14 strictly correlated electrons in a dome-shaped dot with a Gaussian core

In the continuous plane, 14 electrons have a density ρ that is the sum of a part ∝ exp(−r²), holding 0.5, and a part ∝ (1 − r²/16)² for r < 4, holding 13.5. Pairs at distance d repel with w = 1/d. V is the least mean repulsion of any plan, a joint distribution of the 14 positions with density ρ.

Bounds on V are rounded outwards (lower ones down, upper ones up), and percentages come from the printed numbers unless stated otherwise.

A first bound uses only ∫r²ρ = 0.5·1 + 13.5·4 = 54.5. As Σ_{i<j} d² = 14Σ|r_i|² − |Σr_i|², the mean d² of the 91 pairs is at most (2/13)·54.5 ≈ 8.38, and since w is falling and convex in d², V is at least 91 times w at that d²: V ≥ 31.4.

Upper bounds. The mean number N(r) within r is 1, 2, … at r = 0.587, 0.849, 1.06, 1.25, 1.43, 1.61, 1.78, 1.95, 2.12, 2.31, 2.51, 2.74, 3.05. Cut ρ into 2800 thin annuli of equal weight, deal them into 200 equally likely configurations, optimize each one's angles and rotate it at random. Placing electrons at N(r) = t, 1 + t, 2 + t, … for 0 < t < 1 gives V ≤ 41.371, the zigzag t, 2 − t, 2 + t, 4 − t, 4 + t, … gives 41.296, and annealing the deal gives 41.271 (11 s).

Lower bounds. Suppose w ≥ g = u(r) + u(r′) + Σ_{l≤L} K_l(r, r′) cos lθ at all radii and mutual angles θ, where each kernel K_l is positive semidefinite. Summed over all pairs and self-pairs, its term is a sum of squared multipole moments, which average at least those of ρ (zero for l > 0). So V ≥ 13∫ρu + ½∬ρρK₀ − ½Σ∫ρK_l(r, r). A semidefinite program finds g in 20 radial splines, and interval arithmetic checks it everywhere, lowering it slightly where needed. Gaps to the best plan are relative to its repulsion:
L | unknowns | V ≥ | gap | time | g at r = r′ = 1.8
0 | 210 | 28.572 | 31% | 4 s | 0.278
1 | 420 | 36.480 | 12% | 6 s | 0.392 + 0.169 cos θ
2 | 630 | 39.383 | 4.6% | 7 s | 0.458 + 0.264 cos θ + 0.083 cos 2θ
3 | 840 | 40.558 | 1.7% | 8 s | 0.503 + 0.332 cos θ + 0.137 cos 2θ + 0.046 cos 3θ
4 | 1050 | 41.026 | 0.59% | 9 s | 0.532 + 0.376 cos θ + 0.172 cos 2θ + 0.073 cos 3θ + 0.024 cos 4θ
6 | 1470 | 41.233 | 0.092% | 15 s | 0.561 + 0.425 cos θ + 0.212 cos 2θ + 0.106 cos 3θ + 0.048 cos 4θ + 0.019 cos 5θ + 0.005 cos 6θ
8 | 1890 | 41.236 | 0.085% | 18 s | 0.563 + 0.428 cos θ + 0.215 cos 2θ + 0.108 cos 3θ + 0.050 cos 4θ + 0.020 cos 5θ + 0.006 cos 6θ + 0.001 cos 7θ
Terms of g under 0.0005 in size are left out.

So 41.236 ≤ V ≤ 41.271. What follows is uncertified. In the best plan, multipole fluctuations account for 4% of the unrounded gap (l = 0), 7% (l = 1), 10% (l = 2), 4% (l = 3) and 5% (l = 4). The rest is any other l, w − g on the plan's pairs, and discretization.

The bound's derivative approximates the Kantorovich potential v = δV/δρ; a trap −v would balance the repulsion. The last three columns are averages over the best plan, for an electron at r and for the count within r:
r | N(r) | ρ | v − v(3.5) | r² × outward force | distance to nearest neighbour | count's variance
0.26 | 0.20 | 0.95 | 4.87 | 0.03 | 1.1 | 0.2
0.45 | 0.60 | 0.92 | 4.76 | 0.17 | 1.0 | 0.2
0.85 | 2.00 | 0.81 | 4.33 | 0.97 | 1.1 | 0.5
1.1 | 3.19 | 0.74 | 3.96 | 1.91 | 1.1 | 0.4
1.4 | 4.81 | 0.64 | 3.45 | 3.54 | 1.2 | 0.5
1.7 | 6.55 | 0.55 | 2.89 | 5.58 | 1.2 | 0.4
1.9 | 7.72 | 0.49 | 2.50 | 7.24 | 1.3 | 0.6
2.1 | 8.86 | 0.42 | 2.11 | 8.49 | 1.4 | 1.0
2.4 | 10.46 | 0.33 | 1.55 | 10.12 | 1.5 | 0.7
2.7 | 11.82 | 0.24 | 1.05 | 11.45 | 1.6 | 0.9
3.2 | 13.37 | 0.10 | 0.346 | 12.63 | 1.8 | 0.6
3.5 | 13.83 | 0.044 | 0 | 13.03 | 2.0 | 0.3

How closely the rounded series for g follow w at r = r′ = 1.8 (rounded and not yet lowered, they can slightly exceed it):
θ | w | L = 1 | L = 2 | L = 4 | L = 8
15° | 2.128 | 0.555 | 0.785 | 1.108 | 1.269
30° | 1.073 | 0.538 | 0.728 | 0.932 | 0.992
45° | 0.726 | 0.512 | 0.645 | 0.722 | 0.726
60° | 0.556 | 0.477 | 0.549 | 0.549 | 0.553
75° | 0.456 | 0.436 | 0.454 | 0.441 | 0.455
90° | 0.393 | 0.392 | 0.375 | 0.384 | 0.392
105° | 0.350 | 0.348 | 0.318 | 0.349 | 0.349
120° | 0.321 | 0.308 | 0.285 | 0.319 | 0.320
150° | 0.288 | 0.246 | 0.271 | 0.280 | 0.287
180° | 0.278 | 0.223 | 0.277 | 0.279 | 0.277

Each program's dual is a relaxed pair distribution. In any plan 14 + 2⟨Σ_{i<j} cos lθ⟩ is a mean square, but these distributions need to keep it nonnegative only for l ≤ L:
l | L = 1 | L = 2 | L = 4 | L = 8 | plan
1 | 0.2 | 0.1 | 0.4 | 0.3 | 0.3
2 | −161 | 1.3 | 0.6 | 1.2 | 0.9
3 | 51 | −150 | 0.8 | 0.6 | 0.5
4 | 176 | 63 | 8 | 5 | 5
5 | −44 | 29 | −94 | 10 | 9
6 | −126 | 147 | 76 | 4 | 5